The dipole moment μ_z of triplet chlorocarbene from energy bounds alone

Chlorocarbene, HCCl, lies in the yz plane, with z pointing from C to Cl and H on the +y side. It has C–H = 1.10 Å, C–Cl = 1.67 Å and ∠HCCl = 127°. Ĥ is the Coulomb Hamiltonian of 10 electrons (14 more are frozen) in 8 orbitals: 7a′² 8a′² 2a″² 9a′² 10a′¹ 3a″¹ of Hartree–Fock (ROHF) in cc-pVDZ, and the 2 virtual combinations closest to the STO-3G space. Its rounded integrals define a finite-basis problem, not the continuum one. Energies are in mEh, with totals counted from E(ROHF) = −497.845 Eh. The spin-averaged Fock levels are 7a′ −818 (46% on C), 8a′ −608 (51% on Cl), 2a″ −506 (94% on Cl), 9a′ −498 (93% on Cl), 10a′ −178 (89% on C), 3a″ −113 (94% on C), 11a′ 394 (55% on C) and 12a′ 630 (49% on C). Percentages are uncertified weights of orbitals on atoms and, below, of vectors in excitations i → a of the ROHF determinant (only the largest are listed).

ψ is the lowest of 768 ³A″ states (in Cs), and A is the dipole moment μ_z, Σqz over all charges q, about the centre of nuclear charge (in D). Operators are projected on these states. Enclose ⟨A⟩ in ψ from the concavity of the lowest energy of Ĥ + λA, using a sharp floor under the second level and these trial states, found anew at each λ in fixed orbitals: configuration interaction truncated by excitation rank. Bounds are rounded outwards. Widths are taken from the printed bounds; other table entries, intermediate steps and diagnostics use unrounded values.

As exceptions, the worked example's bounds on ⟨A⟩, its δ, each λ* and ratios quoted in the text come from the printed numbers. The Ritz bound U is rounded up, and Temple's L down.

Shell by shell, ROHF gives −14.833 (frozen electrons) + 2×3.906 (7a′) + 2×1.419 (8a′) − 2×1.958 (2a″) − 2×1.746 (9a′) + 5.623 (10a′) + 5.031 (3a″) ≈ −0.94. A's spectrum lies between A₋ = −15.5 and A₊ = 40.7. With ψ as a trial state, the lowest ³A″ level of Ĥ + λ(A + 0.9) obeys E₀(λ) ≤ E₀(0) + λ(⟨A⟩ + 0.9). So ⟨A⟩ is enclosed by a Ritz bound U ≥ E₀(0) and Temple's L = E − σ²/(β − E) ≤ E₀(±λ), where E and σ are a trial state's mean energy and spread. β is the second level (at λ = 0, 84% 9a′ → 10a′) rounded down, and is proved by an untimed Cholesky factorization after lifting the lowest state. λ is in mEh per D.

CISD (161 functions) has U = −37.2. At λ = 20, L = −47.51 − 62.859²/(286 + 47.51) ≈ −59.4, so ⟨A⟩ ≥ −0.9 + (−59.4 + 37.2)/20 ≈ −2.1. At λ = −10, L = −46.33 − 53.576²/(192 + 46.33) ≈ −58.4, so ⟨A⟩ ≤ −0.9 + (−37.2 + 58.4)/10 ≈ 1.3.
λ | E | σ | β | L | ⟨A⟩
−50 | −204.3 | 131 | −89 | −353.4 | ≤ 5.5
−20 | −66.1 | 61.0 | 133 | −84.9 | ≤ 1.5
−10 | −46.3 | 53.6 | 192 | −58.4 | ≤ 1.3
−5 | −40.5 | 53.1 | 218 | −51.5 | ≤ 2.0
−2 | −38.2 | 53.5 | 232 | −48.9 | ≤ 5.0
0 | −37.2 | 54.0 | 242 | −47.7 | –
5 | −36.4 | 55.9 | 262 | −46.9 | ≥ −2.9
10 | −37.9 | 58.2 | 277 | −48.7 | ≥ −2.1
20 | −47.5 | 62.9 | 286 | −59.4 | ≥ −2.1
50 | −125.4 | 72.6 | 175 | −142.9 | ≥ −3.1
100 | −393.3 | 124 | −145 | −455.8 | ≥ −5.1

Summed over excited states, the uncertified curvature −E₀″(0) is χ = 2×1.14²/346 (66% 8a′ → 10a′) + 2×1.52²/690 (38% 2a″ 10a′ → 3a″ 11a′) + 2×3.98²/694 (59% 8a′ → 11a′) + 2×1.47²/710 (34% 8a′ 2a″ → 10a′ 3a″) + … ≈ 0.0990. If the uncertainty δ = U − L(0) = 10.5 and χ stayed constant, ±λ would give a width of 2δ/λ + χλ, which is least, 2.9, at λ* = √(21.0/0.0990) ≈ 15. Of the actual 3.4, rounding aside, about 50% comes from the errors of L, 45% from curvature and the rest from the error of U. Upper bounds E cannot replace L: doing so at λ = ±0.2 would claim [−0.4997, −0.4803], and miss the true −0.5039.

For each trial space, trying round λ in a range set by λ*, the excitation gap and A's spread, and with the width in units of 0.433, the distance from ROHF's −0.937 to the uncertified true −0.504:
trial | dimension | ms each | δ | λ* | best λ tried | lower | upper | width
ROHF | 1 | <0.1 | 240 | 70 | ±20 | −14 | 26 | 92
CIS | 25 | 0.3 | 220 | 67 | 50, −20 | −6 | 21 | 62
CISD | 161 | 1 | 10 | 15 | 20, −10 | −2.1 | 1.3 | 7.9
CISDT | 453 | 10 | 3.7 | 8.6 | ±10 | −1.3 | 0.6 | 4.4
CISDTQ | 699 | 38 | 0.15 | 1.7 | ±2 | −0.68 | −0.33 | 0.81
CISDTQ5 | 765 | 46 | 0.00031 | 0.079 | ±0.1 | −0.512 | −0.495 | 0.039

From CISD to CISDTQ5, δ shrinks 32000-fold and the width 200-fold. The ROHF value, −0.9367, is first excluded by CISDTQ, and CISDTQ5 proves that correlation in this space raises ⟨A⟩ by 0.424 to 0.442 D. ⟨A⟩ is negative, as CISDTQ is the first to prove. Of the uncertified shift, 0.433, changes of occupation (chiefly 7a′ −0.017, 8a′ −0.023, 9a′ −0.007, 11a′ +0.024 and 12a′ +0.020) supply 0.162. The other 0.271 is off-diagonal, A_pq times the density matrix, with its largest terms from 2a″–3a″ (2×2.06×0.0226 ≈ 0.093), 9a′–10a′ (2×1.62×0.0265 ≈ 0.086) and 8a′–11a′ (2×3.03×0.00852 ≈ 0.052).

Varying ∠HCCl, with new orbitals but λ kept near its best value above, CISDTQ5 gives:
∠HCCl | ROHF value | β − U | δ | λ | lower | upper
90° | −0.75 | 187 | 0.00013 | ±0.05 | −0.2559 | −0.2460
120° | −0.91 | 266 | 0.00024 | 0.1, −0.05 | −0.484 | −0.469
127° | −0.94 | 280 | 0.00031 | ±0.1 | −0.512 | −0.495
140° | −0.98 | 298 | 0.00047 | ±0.1 | −0.558 | −0.537
160° | −1.05 | 237 | 0.0012 | ±0.2 | −0.612 | −0.577

So ⟨A⟩ falls at each step from 90° to 160°.